Testing six moments of two qubits

X, Y, Z are Pauli matrices. Does any state have these means?
  (a) ⟨X₂⟩ = −0.8, ⟨Z₂⟩ = 0, ⟨X₁X₂⟩ = 1, ⟨Y₁Y₂⟩ = −0.6, ⟨Z₁X₂⟩ = 0, ⟨Z₁Z₂⟩ = 0.6
  (b) ⟨X₂⟩ = 0, ⟨Z₂⟩ = 0, ⟨X₁X₂⟩ = −0.4, ⟨Y₁Y₂⟩ = 1, ⟨Z₁X₂⟩ = 0.6, ⟨Z₁Z₂⟩ = 0.6
  (c) ⟨X₂⟩ = −0.8, ⟨Z₂⟩ = 0.6, ⟨X₁X₂⟩ = −0.8, ⟨Y₁Y₂⟩ = 0, ⟨Z₁X₂⟩ = 0, ⟨Z₁Z₂⟩ = −0.2
  (d) ⟨X₂⟩ = −0.8, ⟨Z₂⟩ = 0.6, ⟨X₁X₂⟩ = 0.9, ⟨Y₁Y₂⟩ = 0.1, ⟨Z₁X₂⟩ = 0, ⟨Z₁Z₂⟩ = 0

(a) For A = x₁·X₁ + x₂·X₁X₂ + x₃·X₁Z₂ + x₄·Z₁Z₂ + x₅·Y₁Y₂ with real x, every state has ⟨A†A⟩ = xᵀMx ≥ 0. Here Mᵢⱼ is the real part of ⟨Oᵢ†Oⱼ⟩, for the operators O in A:
  M₁₁ = 1; M₁₂ = ⟨X₂⟩; M₁₃ = ⟨Z₂⟩; M₁₄ = 0; M₁₅ = 0
  M₂₂ = 1; M₂₃ = 0; M₂₄ = −⟨Y₁Y₂⟩; M₂₅ = −⟨Z₁Z₂⟩
  M₃₃ = 1; M₃₄ = 0; M₃₅ = ⟨Z₁X₂⟩
  M₄₄ = 1; M₄₅ = −⟨X₁X₂⟩
  M₅₅ = 1
With the given numbers, M = [[1, −0.8, 0, 0, 0], [−0.8, 1, 0, 0.6, −0.6], [0, 0, 1, 0, 0], [0, 0.6, 0, 1, −1], [0, −0.6, 0, −1, 1]]. No principal 2 × 2 minor is negative. Completing squares,
  5xᵀMx = 5x₃² + (1/5)(5x₁ − 4x₂)² + (1/5)(3x₂ + 5x₄ − 5x₅)².

No square has a negative coefficient, which proves nothing by itself. But the means are those of 2|↑↑⟩ − |↑↓⟩ − |↓↑⟩ + 2|↓↓⟩ (with Z = 1 on ↑), of squared norm 10.

(b) With the given numbers, M = [[1, 0, 0, 0, 0], [0, 1, 0, −1, −0.6], [0, 0, 1, 0, 0.6], [0, −1, 0, 1, 0.4], [0, −0.6, 0.6, 0.4, 1]]. Completing squares,
  5xᵀMx = 5x₁² + (1/5)(5x₃ + 3x₅)² + (1/5)(5x₂ − 5x₄ − 3x₅)² + (1/35)(−5x₄ + 7x₅)² − (5/7)x₄².

The squared forms are independent, so a negative coefficient makes xᵀMx negative for some x, and no state has these means. For example, A = 3X₁X₂ − X₁Z₂ + 2Z₁Z₂ + Y₁Y₂ demands 15 − 12⟨Y₁Y₂⟩ − 6⟨Z₁Z₂⟩ − 2⟨Z₁X₂⟩ − 4⟨X₁X₂⟩ ≥ 0, but 15 − 12 − 6·0.6 − 2·0.6 − 4·(−0.4) = −0.2.

(c) With the given numbers, M = [[1, −0.8, 0.6, 0, 0], [−0.8, 1, 0, 0, 0.2], [0.6, 0, 1, 0, 0], [0, 0, 0, 1, 0.8], [0, 0.2, 0, 0.8, 1]]. Completing squares,
  5xᵀMx = (1/5)(3x₁ + 5x₃)² + (1/5)(4x₁ − 5x₂)² + (1/5)(5x₄ + 4x₅)² + (1/45)(5x₂ + 9x₅)² − (5/9)x₂².

No state has these means: A = 2X₁ + 2X₁X₂ − X₁Z₂ + Z₁Z₂ − Y₁Y₂ demands 11 + 8⟨X₂⟩ − 4⟨Z₂⟩ − 4⟨Y₁Y₂⟩ + 4⟨Z₁Z₂⟩ + 2⟨Z₁X₂⟩ + 2⟨X₁X₂⟩ ≥ 0, but 11 + 8·(−0.8) − 4·0.6 + 4·(−0.2) + 2·(−0.8) = −0.2.

(d) With the given numbers, M = [[1, −0.8, 0.6, 0, 0], [−0.8, 1, 0, −0.1, 0], [0.6, 0, 1, 0, 0], [0, −0.1, 0, 1, −0.9], [0, 0, 0, −0.9, 1]]. Completing squares,
  10xᵀMx = (2/5)(3x₁ + 5x₃)² + (2/5)(4x₁ − 5x₂)² + (1/10)(−9x₄ + 10x₅)² + (1/190)(−10x₂ + 19x₄)² − (10/19)x₂².

No state has these means: A = 4X₁ + 3X₁X₂ − 2X₁Z₂ + Z₁Z₂ + Y₁Y₂ demands 31 + 24⟨X₂⟩ − 16⟨Z₂⟩ − 6⟨Y₁Y₂⟩ − 6⟨Z₁Z₂⟩ − 4⟨Z₁X₂⟩ − 2⟨X₁X₂⟩ ≥ 0, but 31 + 24·(−0.8) − 16·0.6 − 6·0.1 − 2·0.9 = −0.2.